The monomer–dimer gas on the square–octagon lattice with two types of bond

The infinite square–octagon lattice has sites A, B, C and D in each cell (r₁,r₂). With a bare letter meaning cell 0, the bonds of type 1 are the translates of A–B, A–C, A–D(0,−1), B–D and C–D; those of type 2 are the translates of B–C(−1,0). Dimers cover bonds, no two sharing a site, with activity 2z on type 1 and z on type 2, where z = 2. Bound the pressure p = lim (ln Z)/N per site.

Bounds are rounded outwards (lower ones down, upper ones up). Gaps and percentages come from the printed numbers.

By Heilmann–Lieb the matching polynomial's roots are real, with squares x ≤ 4×4 = 16, as a path continues along bonds of total weight at most 4. So p is the mean of g(x) = ½ ln(1 + 2x), whose derivatives alternate in sign. By Godsil, ⟨xᵏ⟩ counts closed walks of length 2k on the tree of self-avoiding paths, each outward step weighted by its activity over z.

From A or D, the paths of 1, 2, … steps weigh 6, 20, 72, 240, 768, and the closed walks of 2, 4, … steps 6, 6² + 2×2×3 + 2×4 = 56, 6³ + 2×6×20 + 2×2×3² + 2×4² + 72 = 596, then 6756 and 79516.
From B or C, the paths of 1, 2, … steps weigh 5, 20, 72, 216, 800, and the closed walks of 2, 4, … steps 5, 5² + 2×2×4 + 4 = 45, 5³ + 2×5×20 + 2×2×4² + 4² + 72 = 477, then 5421 and 64045.
With one ring of 4 bonds per cell, of total weight 16, the mean first departs from that on the tree of all non-reversing paths at k = 4: 12241/2 − 8×16/4 = 12177/2.

For k = 0, 1, …, the moments mₖ = ⟨xᵏ⟩ begin 1, 11/2, 101/2, 1073/2, 12177/2, 143561/2, 1735841/2, 21374441/2. The means of (16 − x)xᵏ begin 21/2, 75/2, 543/2, 4991/2, 51271/2, 561135/2.

A Gauss, Radau or Lobatto rule replaces the spectrum by a few weighted nodes with the same moments up to order K, fixing none, one or both ends of x's range as nodes. The others are the roots of a polynomial that is orthogonal under the weight which vanishes at those ends. The rule integrates a Hermite interpolant of g, whose remainder has one sign, so rules with a node at 0 give lower bounds and the others upper bounds.
K = 1: Lobatto gives (21/32) g(0) + (11/32) g(16), so p ≥ 0.600.
   Gauss gives g(11/2), so p ≤ 1.243.
K = 2: Radau gives (81/202) g(0) + (121/202) g(101/11), so p ≥ 0.887.
   Radau gives (49/58) g(25/7) + (9/58) g(16) ≈ 0.8859 + 0.2713, so p ≤ 1.158.
K = 3: Lobatto gives (963/2896) g(0) + 0.5913 g(181/25) + (89/1168) g(16) ≈ 0 + 0.810 + 0.133, so p ≥ 0.943.
   Gauss, from the roots of 9x² − 115x + 178, gives 0.5969 g(1.802) + 0.4031 g(10.98) ≈ 0.456 + 0.632, so p ≤ 1.088.
K = 4: Radau, from the roots of 801x² − 12787x + 39274, gives 0.2392 g(0) + 0.4551 g(4.151) + 0.3057 g(11.81) ≈ 0 + 0.507 + 0.490, so p ≥ 0.997.
   Radau, from the roots of 963x² − 10681x + 13246, gives 0.5326 g(1.423) + 0.4322 g(9.669) + 0.03524 g(16) ≈ 0.359 + 0.651 + 0.062, so p ≤ 1.072.
K = 5: Lobatto, from the roots of 19869x² − 283803x + 732518, gives 0.20846 g(0) + 0.42794 g(3.382) + 0.34617 g(10.90) + 0.017433 g(16) ≈ 0 + 0.439 + 0.541 + 0.030, so p ≥ 1.010.
   Gauss, from the roots of 2349x³ − 46512x² + 230341x − 178258, gives 0.4270 g(0.9459) + 0.3385 g(6.486) + 0.2345 g(12.37) ≈ 0.227 + 0.446 + 0.381, so p ≤ 1.054.
K = 6: Radau, from the roots of 89129x³ − 2058352x² + 13425761x − 21155818, gives 0.16275 g(0) + 0.36895 g(2.315) + 0.28132 g(8.063) + 0.18698 g(12.716) ≈ 0 + 0.3188 + 0.3996 + 0.3061, so p ≥ 1.024.
   Radau, from the roots of 122163x³ − 2207184x² + 9630747x − 6358126, gives 0.3892 g(0.8006) + 0.3249 g(5.547) + 0.27762 g(11.720) + 0.008289 g(16) ≈ 0.1860 + 0.4049 + 0.4437 + 0.0145, so p ≤ 1.050.

Gaps are relative to the last row's midpoint, p ≈ 1.04, and some odd K are skipped.
K | p ≥ | p ≤ | gap/p
6 | 1.024 | 1.050 | 2.5%
7 | 1.028 | 1.044 | 1.5%
8 | 1.0327 | 1.0418 | 0.88%
10 | 1.0357 | 1.0392 | 0.34%
12 | 1.0368 | 1.0382 | 0.13%
14 | 1.03726 | 1.03780 | 0.052%
15 | 1.03733 | 1.03769 | 0.035%
These rules and 15 exact moments took 0.1 s. The Mayer series begins 11/2 − 101/2 + 2146/3 − 12177 ≈ −11507, with growing terms. Over a range of z, K = 8 gives:
z | p ≥ | p ≤
1/2 | 0.55644 | 0.55679
1 | 0.7789 | 0.7813
2 | 1.0327 | 1.0418
4 | 1.308 | 1.332
8 | 1.597 | 1.645
20 | 1.990 | 2.080

The covered share of the sites is ρ = ⟨zx/(1 + zx)⟩. Its derivatives in x alternate too, and the rules without the top node are Padé approximants. These are the first few.
ρ ≤ 11z/(2 + 11z) ≤ 0.9167
ρ ≥ 121z/(22 + 202z) ≥ 0.5680
ρ ≤ (99z + 356z²)/(18 + 230z + 356z²) ≤ 0.8528
ρ ≥ (8811z + 59756z²)/(1602 + 25574z + 78548z²) ≥ 0.6994
ρ ≤ (25839z + 274383z² + 356516z³)/(4698 + 93024z + 460682z² + 356516z³) ≤ 0.8191
K = 15 gives 0.7836 ≤ ρ ≤ 0.7857. The Bethe approximation, which ignores rings, gives p ≈ 1.0295, and that lies 0.75% of p below the lower bound.